Moment bounds for a linear bridge between two t₂g⁴ ions

The cluster has eight orbitals and 12 electrons, with model parameters in eV:
- ions A and B: orbitals xz, yz and xy at ε = −21, with xz raised by 0.3; U = 8, J = 1
- ligand L: orbitals x and y at ε = −6; U = 4, J = 1.2
Each atom has Σ εᵢnᵢ + U Σ nᵢ↑nᵢ↓, plus Kanamori's (U − 5J/2)nᵢnⱼ − 2J Sᵢ·Sⱼ + J(c†ᵢ↑c†ᵢ↓cⱼ↓cⱼ↑ + h.c.) for each pair of its orbitals. The hopping −t Σσ (c†ᵢσ cⱼσ + h.c.) has t = 0.9 for A(xz)–L(x), A(yz)–L(y), B(xz)–L(x) and B(yz)–L(y).

E(S) is this finite model's lowest energy with total spin S, measured from −109.4 eV, the rounded minimum without hopping. Do high-degree operators on single atoms or bilinears between atoms give the better lower bound?

Bounds are rounded outwards (lower ones down, upper ones up). Gaps and percentages come from the printed numbers, and those marked ≤ are rounded up.

Writing n(s) for n electrons with spin s, the interacting atoms have these lowest energies at and near their fillings:
- A and B: 3(1/2) at −44.744; 3(3/2) at −47.7; 4(0) at −46.825; 4(1) at −48.7; 5(1/2) at −44.7
- L: 2(0) at −9.2; 2(1) at −11.6; 3(1/2) at −12; 4(0) at −12

Without hopping, a lowest state has 4(1) on A, 4(0) on L and 4(1) on B, at −48.7 − 12 − 48.7. With it, numerical eigenvectors give E(0) ≤ −0.7546, E(1) ≤ −0.7391 and E(2) ≤ −0.7090. For certified lower bounds we minimize ⟨H⟩ over symmetric moments that make ⟨X†Y⟩ positive semidefinite for X and Y in one list for the whole cluster, in a state annihilated by Σnᵢ − 12, by the total Sᶻ − S and S⁺, and by operators that lead to an impossible sector. The list always has 1, c, c† and the bilinears within each atom.

One route adds the bilinears between atoms, which gives the D, Q and G conditions. The other makes each interacting atom's density matrix positive, and adds the spin-½ parts of its cubic operators c†cc and quintic ones c†c†ccc, with adjoints, in which just one orbital, a hopping one, appears an odd number of times. For example, with A's orbitals numbered in order, the commutator of c₁↑ with that atom's energy is −20.7c₁↑ + 8n₁↓c₁↑ + 5n₂↑c₁↑ + 6n₂↓c₁↑ − S⁻₂c₁↓ + c†₁↓c₂↓c₂↑ + 5n₃↑c₁↑ + 6n₃↓c₁↑ − S⁻₃c₁↓ + c†₁↓c₃↓c₃↑. Spin dressing adds Sᶻc↑ + S⁻c↓, with an ion's spin and another atom's hopping electron.

constraints | moments for each S | seconds | E(0) ≥ | E(1) ≥ | E(2) ≥ | gap/|E(0)|
atomic density matrices | 106, 213, 213 | 0.4 | −1.439 | −1.112 | −0.7192 | 91%
those + cubic | 254, 509, 509 | 2.1 | −0.8316 | −0.8105 | −0.7094 | 10%
those + cubic + quintic | 1344, 2689, 2689 | 160 | −0.8100 | −0.7925 | −0.7091 | 7.3%
DQG | 158, 366, 366 | 0.9 | −0.7730 | −0.7461 | −0.7112 | 2.4%
DQG + atomic density matrices | 190, 431, 431 | 2.4 | −0.7730 | −0.7461 | −0.7112 | 2.4%
both routes | 1392, 2835, 2835 | 178 | −0.7693 | −0.7446 | −0.7091 | 1.9%
both + spin dressing | 1573, 3242, 3242 | 234 | −0.7609 | −0.7435 | −0.7091 | 0.83%

For the singlet, which hopping takes down to −0.755 eV, the atomic route leaves 3.0 times the gap that DQG does. The trial states put the triplet 15.5 meV above the singlet, and the table proves at least 11.1 meV. These are some uncertified optimal moments for S = 0, each rounded on its own, where a hop is Σσ (c†c + h.c.).

mean of | first row | with cubic | DQG | last row | trial state, symmetrized
electrons in A(xz) | 1.070 | 1.015 | 1.041 | 1.039 | 1.038
electrons in A(yz) | 1.078 | 1.087 | 1.046 | 1.044 | 1.043
electrons in A(xy) | 2.000 | 1.999 | 1.999 | 2.000 | 2.000
electrons in L(x) | 1.861 | 1.899 | 1.919 | 1.922 | 1.925
electrons in L(y) | 1.844 | 1.897 | 1.908 | 1.912 | 1.914
spin squared on A | 1.815 | 1.854 | 1.886 | 1.892 | 1.896
hop A(xz)–L(x) | 0.720 | 0.470 | 0.409 | 0.401 | 0.393
hop A(yz)–L(y) | 0.759 | 0.474 | 0.435 | 0.427 | 0.420
spin product of A and B | −1.704 | −1.776 | −1.824 | −1.831 | −1.838

Scaling every hopping changes the comparison as follows.

S | factor | E(S) ≤ | with cubic | gap | DQG | gap
0 | 0.25 | −0.04873 | −0.0502 | 3.0% | −0.04885 | 0.25%
0 | 0.5 | −0.1935 | −0.2027 | 4.8% | −0.1952 | 0.88%
0 | 2 | −2.8371 | −3.293 | 16% | −2.957 | 4.2%
0 | 4 | −9.8808 | −10.697 | 8.3% | −10.064 | 1.9%
1 | 0.25 | −0.048660 | −0.0498 | 2.3% | −0.048697 | 0.076%
1 | 0.5 | −0.19237 | −0.2000 | 4.0% | −0.19294 | 0.30%
1 | 2 | −2.6482 | −3.105 | 17% | −2.6879 | 1.5%
1 | 4 | −8.3528 | −9.485 | 14% | −8.4095 | 0.68%
2 | 0.25 | −0.048512 | −0.048515 | ≤0.01% | −0.048533 | ≤0.05%
2 | 0.5 | −0.19013 | −0.19015 | ≤0.02% | −0.19039 | 0.14%
2 | 2 | −2.3524 | −2.3735 | 0.90% | −2.3596 | 0.31%
2 | 4 | −6.6329 | −6.7296 | 1.5% | −6.6395 | 0.10%